Ground state of 13 particles with the Riesz repulsion 1/r² in a 3D harmonic trap

13 identical classical particles move in 3 dimensions, each with the energy U = ρ²/2 at distance ρ from the centre. Each of the 78 pairs adds v = 1/r², with r the straight-line distance. Enclose the lowest energy E₀ over all configurations.

Bounds, including the cost of any other n, are rounded outwards (lower ones down, upper ones up). Gaps come from the printed bounds, and shares of the gap are rounded so that they add up.

The tangent in r² at r = 2.26 gives v ≥ 0.39157 − 0.038333r² (rounded outwards). As Σ_pairs r² ≤ 13 Σρ², each particle is left with U − 0.498329ρ² ≥ 0, and E₀ ≥ 30.54.

The best of 600 numerical descents (point group Ih), with its particles grouped by ρ, and with distances and energies from the unrounded positions:
particles | ρ | nearest r | ΣU | Σv within
1 | 0 | 1.707 | 0 | 0
12 | 1.707 | 1.707 | 17.4929 | 13.3769
Pairs between rows add 4.1160. The total, verified and rounded up, gives E₀ ≤ 34.9858.

Let K(x, x′) = Σ_m K_m(ρ, ρ′) P_m(cos γ), with Legendre polynomials of the angle γ at the centre. If each K_m is a positive semidefinite form in a few functions of ρ, then Σ_ij K, with i = j included, is a sum of squares. Subtracting it and sharing the one-body terms among the pairs gives E₀ ≥ 78 min [v − 2K(x, x′) + W(x) + W(x′)] with W = [U − K(x, x)]/12. With functions adapted to the trial configuration above, a semidefinite program picks K at sampled positions, and the minimum is then bounded rigorously on small cells, and far out by the growth of U. Its dual, the relaxed optimum, is a pair distribution that no configuration need have. The table gives its (uncertified) particle count and mean ρ in zones cut midway between the rows above. Gaps are relative to 13a|v′(a)| = 8.89, with a = 1.71 the median nearest distance.
functions for m = 0, 1, … | relaxed optimum | lower bound | gap | seconds
3 1 1 | 0.65 at 0.3, 12.35 at 1.55 | 32.23 | 31% | 6.5
4 2 1 1 1 | 0.03 at 0.43, 12.97 at 1.57 | 34.123 | 9.7% | 5.5
4 2 2 2 1 1 | 0.93 at 0.02, 12.07 at 1.7 | 34.9787 | 0.080% | 7.2
5 3 3 2 2 1 1 1 | 0.97 at 0.01, 12.03 at 1.71 | 34.9807 | 0.057% | 5.8
6 4 3 3 2 2 2 1 1 0 1 0 1 | 0.98 at 0.02, 12.02 at 1.71 | 34.9816 | 0.047% | 6.5

A harmonic costs nothing on a thin shell where its own sum vanishes. On the trial's largest row, the unrounded angles give Σ_ij P_m(cos γ) = 0, 0, 0, 0, 0, 63.36, 0, 0, 0, 18.97, 0, 49.35 for m = 1 to 12. Of the best kernel's gap of 0.0042 (with shares from unrounded values), 5% is the trial's Σ_ij K, led by m = 6 (5%). Passing from sampled positions to whole cells loses 46%, and the rest is pairs above the minimum.

The number n of particles with ρ < 0.875 is 1 in the trial and 0.98 in the best kernel's relaxed optimum. Once n is fixed, pairs with two, one or no particles there can have separate minima. For n = 1 a new kernel gives 12 × 0.4519831 + 66 × 0.4478559 ≥ 34.9822. One more kernel is made for n = 0 and one for n = 2 to 13 together (29 s in all), and each n takes the best bound from any kernel, the earlier ones included:
n | E, at least
0 | 35.1308
1 | 34.9822
2 | 35.2693
3 | 35.5677
4 to 13 | 35.8546
Every ground state thus has n = 1, and any other n costs at least 0.14 more. In all, 34.9822 ≤ E₀ ≤ 34.9858, a gap of 0.040% against the tangent's 50%.